The order of the low levels of HeH₃³⁺ (pair of crossed bonds R apart, R = 1.5 bohr)

Two electrons move in the continuum around fixed nuclei: the bonds He–H(1) and H(2)–H(3) have length R and are perpendicular to each other and to the line between their midpoints, which are R apart, where R = 1.5. In atomic units Ĥ = h₁ + h₂ + 1/r₁₂, with h = −∇²/2 − 2/r_He − 1/r_H(1) − 1/r_H(2) − 1/r_H(3). Energies omit the nuclear repulsion, 1/1.5 + 2/1.5 + 2·1/1.837 + 2·2/1.837 ≈ 5.266. The point group is Cs, with He at (−0.69, 0.49, 0), H(1) at (−0.44, −0.99, 0), H(2) at (0.91, 0, 0.75) and H(3) at (0.91, 0, −0.75). Levels are numbered 1¹A′, 2¹A′, … in each sector. How much of their order can be proved?

Bounds are rounded outwards (lower ones down, upper ones up). Gaps come from the printed numbers.

The states of h below −0.61 are counted by the eigenvalues above 1 of its Birman–Schwinger kernel. Expanding that in 2024 Sturmians, with a bound on the rest, shows that eigenvalue number 30 is at most 0.946, so there are only 29: 19×a′ + 10×a″. Gaussian orbitals |i⟩ approximate those, and 5×a′ + 2×a″ more allow for correlation. Bounds on their residuals prove h ≥ Σ eᵢ|i⟩⟨i| − 0.61(1 − P), where P projects on all 36. These are the main ones used below, with their radius about the centre of charge, their mean inverse distance from each kind of centre (which shows where they sit) and their e:

orbital | √⟨r²⟩ | ⟨1/r_He⟩ | ⟨1/r_H(1)⟩ | ⟨1/r_H(2)⟩ | e
1a′ | 1.08 | 1.83 | 0.77 | 0.63 | −3.864
2a′ | 1.41 | 0.93 | 0.69 | 0.93 | −2.738
3a′ | 1.58 | 0.68 | 1.13 | 0.62 | −2.310
1a″ | 1.66 | 0.62 | 0.57 | 0.81 | −2.166
4a′ | 2.5 | 0.62 | 0.47 | 0.43 | −1.596
5a′ | 2.2 | 0.60 | 0.51 | 0.56 | −1.455

Without repulsion a configuration has its bare energy, the sum of its e. A state with an electron outside P is only known to lie above −3.864 − 0.61 = −4.474, a ceiling on every bound from these orbitals. Bazley's projection restores part of the repulsion: by Cauchy–Schwarz, 1/r₁₂ is at least the operator that is (Q r₁₂ Q)⁻¹ on a set Q of configurations and 0 elsewhere, so that replacement lowers every level. Here Q holds all 1296 products, and the true Ĥ in the same space gives upper bounds (27 s). Each gap is relative to the level's distance below the one-electron ion at −3.861.

level | leading configuration (uncertified) | its bare energy | lower | upper | gap
1¹A′ | (1a′)² 91% | −3.864 − 3.864 = −7.728 | −6.775 | −6.712 | 2.2%
1³A′ | 1a′ 2a′ 98% | −3.864 − 2.738 = −6.602 | −6.044 | −6.028 | 0.74%
2¹A′ | 1a′ 2a′ 84% | −3.864 − 2.738 = −6.602 | −5.807 | −5.741 | 3.5%
2³A′ | 1a′ 3a′ 98% | −3.864 − 2.310 = −6.174 | −5.618 | −5.594 | 1.4%
3¹A′ | 1a′ 3a′ 89% | −3.864 − 2.310 = −6.174 | −5.511 | −5.456 | 3.4%
1³A″ | 1a′ 1a″ 98% | −3.864 − 2.166 = −6.030 | −5.499 | −5.477 | 1.4%
1¹A″ | 1a′ 1a″ 94% | −3.864 − 2.166 = −6.030 | −5.433 | −5.392 | 2.7%
3³A′ | 1a′ 4a′ 94% | −3.864 − 1.596 = −5.460 | −5.007 | −4.993 | 1.2%
4¹A′ | 1a′ 4a′ 84% | −3.864 − 1.596 = −5.460 | −4.958 | −4.930 | 2.6%
5¹A′ | 1a′ 5a′ 47% | −3.864 − 1.455 = −5.319 | −4.885 | −4.856 | 2.9%
4³A′ | 1a′ 5a′ 84% | −3.864 − 1.455 = −5.319 | −4.877 | −4.858 | 1.9%

The same calculation puts every other level at −4.827 or above, so exactly 6·1 + 5·3 = 21 states lie lower, counting each level's spin and spatial degeneracy. The proved order is 1¹A′ < 1³A′ < 2¹A′ < 2³A′ < {3¹A′, 1³A″} < 1¹A″ < 3³A′ < 4¹A′ < {5¹A′, 4³A′}, with overlapping enclosures in braces.

Separate Temple–Lehmann bounds with correlated Gaussians narrow 1¹A′ to [−6.7193835, −6.7192912], 1³A′ to [−6.030294, −6.030075], 2¹A′ to [−5.75060, −5.74999], 3¹A′ to [−5.4671, −5.4659] and 1³A″ to [−5.481157, −5.480892]. That sharpens the order to 1¹A′ < 1³A′ < 2¹A′ < 2³A′ < 1³A″ < 3¹A′ < 1¹A″ < 3³A′ < 4¹A′ < {5¹A′, 4³A′}.

Where one configuration makes up at least half of both a triplet and a singlet of the same symmetry, the best of these enclosures test Hund's rule. The means are those of the pure configuration in each spin:

configuration | levels | ⟨r₁₂⟩ | ⟨1/r₁₂⟩ | singlet − triplet | lower level
1a′ 2a′ | 1³A′, 2¹A′ | 1.93, 1.55 | 0.587, 0.911 | [0.279475, 0.280304] | triplet
1a′ 3a′ | 2³A′, 3¹A′ | 1.93, 1.67 | 0.596, 0.770 | [0.1269, 0.1521] | triplet
1a′ 1a″ | 1³A″, 1¹A″ | 2.01, 1.80 | 0.570, 0.698 | [0.047892, 0.089157] | triplet
1a′ 4a′ | 3³A′, 4¹A′ | 2.37, 2.29 | 0.497, 0.607 | [0.035, 0.077] | triplet